16 free fermions in a floor plan of six rectangles

· · · A
B C D E
F · · ·

The lettered columns are 2, 2, 2 and 1 wide, and the rows, from the top, 3, 1 and 1 high. Spinless fermions fill the lowest 16 levels λₙ of the continuum −∇² in their union, which has hard walls. Bound each level and the total energy. Which level is sin πx sin πy?

Bounds are rounded outwards (lower ones down, upper ones up). Gaps and percentages come from the printed bounds.

With area 12, the Li–Yau bound on the sum is 2π×16²/12 ≥ 134.0. Cutting the region into rectangles, and freeing each side that isn't entirely wall, lowers every level. A rectangle's levels are π² times the sum of (half-waves/length)² along x and y:

piece | size | hard on | levels/π²
A | 1×3 | left, right, top | 1 + (1/6)² = 37/36; 1 + (1/2)² = 5/4; 1 + (5/6)² = 61/36; 1 + (7/6)² = 85/36; too high: 1 + (3/2)² = 13/4
BF | 2×2 | left, bottom, top | (1/4)² + (1/2)² = 5/16; (3/4)² + (1/2)² = 13/16; (1/4)² + 1 = 17/16; (3/4)² + 1 = 25/16; (5/4)² + (1/2)² = 29/16; (1/4)² + (3/2)² = 37/16; too high: (5/4)² + 1 = 41/16
CD | 4×1 | bottom, top | 0 + 1 = 1; (1/4)² + 1 = 17/16; (1/2)² + 1 = 5/4; (3/4)² + 1 = 25/16; 1 + 1 = 2; too high: (5/4)² + 1 = 41/16
E | 1×1 | right, bottom | (1/2)² + (1/2)² = 1/2; too high: (1/2)² + (3/2)² = 5/2

Hard partitions raise every level:

piece | size | levels/π²
AE | 1×4 | 1 + (1/4)² = 17/16; 1 + (1/2)² = 5/4; 1 + (3/4)² = 25/16; 1 + 1 = 2; 1 + (5/4)² = 41/16; too high: 1 + (3/2)² = 13/4
BF | 2×2 | (1/2)² + (1/2)² = 1/2; (1/2)² + 1 = 5/4; 1 + (1/2)² = 5/4; 1 + 1 = 2; (1/2)² + (3/2)² = 5/2; (3/2)² + (1/2)² = 5/2; too high: 1 + (3/2)² = 13/4
CD | 4×1 | (1/4)² + 1 = 17/16; (1/2)² + 1 = 5/4; (3/4)² + 1 = 25/16; 1 + 1 = 2; (5/4)² + 1 = 41/16; too high: (3/2)² + 1 = 13/4

Crouzeix–Raviart levels μₙ on triangles of diameter at most h give 1/λₙ ≤ 1/μₙ + (0.1893h)² (Liu). This proves λ₁₈ ≥ 29, which lets the Lehmann–Goerisch method turn 17 piecewise polynomial Ritz functions into lower bounds. Level by level, there are four lower bounds and two upper ones:

n | ≥ cut | ≥ enclosing 7×5 box | ≥ Liu | ≥ Lehmann | ≤ Ritz | ≤ partitioned
1 | 3.08 | 0.59 | 4.65 | 4.6990 | 4.6991 | 4.94
2 | 4.93 | 1.20 | 9.02 | 9.1749 | 9.1750 | 10.49
3 | 8.01 | 1.78 | 9.78 | 9.9103 | 9.9104 | 10.49
4 | 9.86 | 2.20 | 10.53 | 10.6515 | 10.6516 | 12.34
5 | 10.14 | 2.38 | 11.01 | 11.1410 | 11.1411 | 12.34
6 | 10.48 | 3.39 | 12.13 | 12.2949 | 12.2950 | 12.34
7 | 10.48 | 3.61 | 12.15 | 12.3268 | 12.3269 | 12.34
8 | 12.33 | 3.75 | 13.54 | 13.7204 | 13.7206 | 15.43
9 | 12.33 | 4.35 | 14.60 | 14.8351 | 14.8353 | 15.43
10 | 15.42 | 4.80 | 16.43 | 16.7276 | 16.7279 | 19.74
11 | 15.42 | 5.36 | 18.05 | 18.3866 | 18.3872 | 19.74
12 | 16.72 | 5.43 | 19.36 | 19.7389 | 19.7394 | 19.74
13 | 17.88 | 6.51 | 21.03 | 21.5548 | 21.5557 | 24.68
14 | 19.73 | 6.61 | 22.96 | 23.5203 | 23.5229 | 24.68
15 | 22.82 | 6.77 | 23.92 | 24.4910 | 24.4937 | 25.30
16 | 23.30 | 7.12 | 24.49 | 25.0599 | 25.0686 | 25.30

Below, bracketing sums the cut and partitioned columns, and the finer Liu row and the last row sum theirs. The other rows are separate runs. Rows with a polynomial degree use Lehmann–Goerisch and Ritz, on meshes that are plain or graded towards the re-entrant corners. Liu's totals are compared with the last upper bound.

method | size | total ≥ | total ≤ | gap/upper | time
bracketing | 4 and 3 pieces | 212 | 266 | 20% | –
Liu, h = 0.53 | 442 edges | 193.2 | – | 22% | 60 ms
Liu, h = 0.13 | 7384 edges | 243.6 | – | 1.9% | 1.3 s
degree 2 | 131 functions | no bound, as Ritz value 17 is 31.34 | 266.5 | – | 9 ms
degree 3 | 313 functions | 241.4 | 249.8 | 3.4% | 30 ms
degree 3, graded | 517 functions | 244.4 | 249.3 | 2.0% | 50 ms
degree 5, graded | 2071 functions | 248.233 | 248.251 | 0.0073% | 0.2 s

The function sin πx sin πy vanishes on every grid line, so 2π² = 19.739… is an exact level. Only the enclosure of λ₁₂ contains it, so it is that level, and simple. It has 12 nodal domains, which is all that Courant's theorem allows.